Local energies of the spin-1 Ising two-leg ladder with a field along x and a field along z

Each cell n ∈ ℤ has spins aₙ and bₙ of length 1 (ħ = 1), and

H = Σₙ [−aᶻₙaᶻₙ₊₁ − bᶻₙbᶻₙ₊₁ − 0.5 (aᶻₙbᶻₙ + aᶻₙ + bᶻₙ) − 1.5 (aˣₙ + bˣₙ)].

Bound the ground-state energy per cell, e, by Barta's inequality with Jastrow functions.

Bounds are rounded outwards (lower ones down, upper ones and ⟨H⟩ up), but a fraction's decimal after ≈ is rounded to the nearest. Gaps come from the printed bounds.

No off-diagonal element in the z basis is positive. The ground state is then nonnegative, so for any ψ > 0, e is an average of the local energy Hψ/ψ per cell over configurations, and at least its minimum. For spins of length s and z component m, put ψ = φ Π √binomial(2s, s + m). A step from m to m ± 1 then contributes s ∓ m in place of a square root. A pattern lists the sites in the order a₁, b₁, a₂, … and repeats. In patterns, +, 0 and − are m = 1, 0 and −1.

For φ = 1 the local energy is −6.5 on ++, −4.5 on +0, −3 on 00, −3.5 on 0− and −5 on +++0, and a search of all patterns finds nothing lower than −6.5.

For φ = Πₙ u^(aᶻₙ + bᶻₙ) v^((aᶻₙ)² + (bᶻₙ)²), lowering aᶻₙ multiplies φ by u⁻¹ v^(−2aᶻₙ + 1); lowering bᶻₙ, by u⁻¹ v^(−2bᶻₙ + 1) (with the values before the move).

pattern | local energy | at u = 3/2, v = 3/2
++ | −3.5 − 3u⁻¹v⁻¹ | −4.8333
+0 | −1.5 − 1.5u⁻¹v⁻¹ − 0.75(u⁻¹v + uv) | −4.6042
+− | −1.5 − 1.5(u⁻¹v⁻¹ + uv⁻¹) | −3.6667
00 | −1.5(u⁻¹v + uv) | −4.8750
−− | −1.5 − 3uv⁻¹ | −4.5000

Each piece of the local energy depends on at most three consecutive spins, so a configuration is a path through overlapping words, and the lowest is a cycle. The table shows a few, including the lowest from a search of them all, the pattern 00, so e ≥ −4.875.

For φ = Πₙ u^(aᶻₙ + bᶻₙ) v^((aᶻₙ)² + (bᶻₙ)²) w^(aᶻₙbᶻₙ + bᶻₙaᶻₙ₊₁), lowering aᶻₙ multiplies φ by u⁻¹ v^(−2aᶻₙ + 1) w^(−bᶻₙ₋₁ − bᶻₙ); lowering bᶻₙ, by u⁻¹ v^(−2bᶻₙ + 1) w^(−aᶻₙ − aᶻₙ₊₁).

pattern | local energy | at u = 23/14, v = 17/13, w = 11/10
++ | −3.5 − 3u⁻¹v⁻¹w⁻² | −4.6541
+0 | −1.5 − 1.5u⁻¹v⁻¹ − 0.75(u⁻¹vw⁻² + uvw²) | −4.6412
+− | −1.5 − 1.5(u⁻¹v⁻¹w² + uv⁻¹w²) | −4.6250
00 | −1.5(u⁻¹v + uv) | −4.4165

With words of three spins, the search finds no cycle below the pattern ++, so e ≥ −4.6541.

For φ = Πₙ u^(aᶻₙ + bᶻₙ) v^((aᶻₙ)² + (bᶻₙ)²) w^(aᶻₙbᶻₙ + bᶻₙaᶻₙ₊₁) t^(aᶻₙaᶻₙ₊₁ + bᶻₙbᶻₙ₊₁), lowering aᶻₙ multiplies φ by u⁻¹ v^(−2aᶻₙ + 1) w^(−bᶻₙ₋₁ − bᶻₙ) t^(−aᶻₙ₋₁ − aᶻₙ₊₁); lowering bᶻₙ, by u⁻¹ v^(−2bᶻₙ + 1) w^(−aᶻₙ − aᶻₙ₊₁) t^(−bᶻₙ₋₁ − bᶻₙ₊₁).

pattern | local energy | at u = 15/8, v = 10/9, w = 11/10, t = 16/13
++ | −3.5 − 3u⁻¹v⁻¹w⁻²t⁻² | −4.2856
+0 | −1.5 − 1.5u⁻¹v⁻¹t⁻² − 0.75(u⁻¹vw⁻² + uvw²) | −4.2332
+− | −1.5 − 1.5(u⁻¹v⁻¹w²t⁻² + uv⁻¹w²t⁻²) | −4.0971
00 | −1.5(u⁻¹v + uv) | −4.0139
−− | −1.5 − 3uv⁻¹w⁻²t⁻² | −4.2620
+++0 | −2 − 0.75u⁻¹v⁻¹w⁻² − 1.5u⁻¹v⁻¹w⁻¹t⁻² − 0.375(u⁻¹vw⁻²t⁻² + uvw²t²) | −4.2828
++0++0 | −1.5 − 2u⁻¹v⁻¹w⁻¹t⁻¹ − 0.5(u⁻¹vw⁻²t⁻² + uvw²t²) | −4.2800

With words of five spins, the search finds no cycle below the pattern ++, so e ≥ −8297/1936 ≈ −4.2856.

A matrix-product state of bond dimension 16 gives e ≤ −4.2477. Each row below optimizes one factor for every product of z components of its type. Distances count places in the order above. The factors printed above were simplified, so a row of the same type can do better. A gap is the distance to −4.2477 as a fraction of |e| ≈ 4.2477.

products | factors | e ≥ | gap | some lowest patterns | ⟨H⟩ in ψ | time
one site | 4 | −4.807 | 13% | ++, 00, −− | −3.679 | 0.01 s
pairs, distance ≤ 1 | 6 | −4.646 | 9.4% | ++, +0, +− | −3.928 | 0.01 s
pairs, distance ≤ 2 | 8 | −4.283 | 0.83% | ++, +0, 0+ | −4.235 | 0.02 s
pairs, distance ≤ 3 | 10 | −4.283 | 0.83% | ++, +0, +− | −4.2377 | 0.05 s
pairs, distance ≤ 4 | 12 | −4.278 | 0.71% | ++, +−, −+ | not computed | 0.7 s
degree ≤ 4, distance ≤ 1 | 12 | −4.626 | 8.9% | ++, +0, +− | −3.966 | 0.03 s
degree ≤ 4, distance ≤ 2 | 28 | −4.2565 | 0.21% | ++, +0, +− | −4.24733 | 0.6 s

So local energies and that state give −4.2565 ≤ e ≤ −4.2477. The lower bound comes from the optimized factors of the row “degree ≤ 4, distance ≤ 2”, by a separate certificate that is not printed. For comparison, locally translation-invariant density matrices on four spins give e ≥ −4.2563 (0.05 s). Altogether, with those density matrices, −4.2563 ≤ e ≤ −4.2477.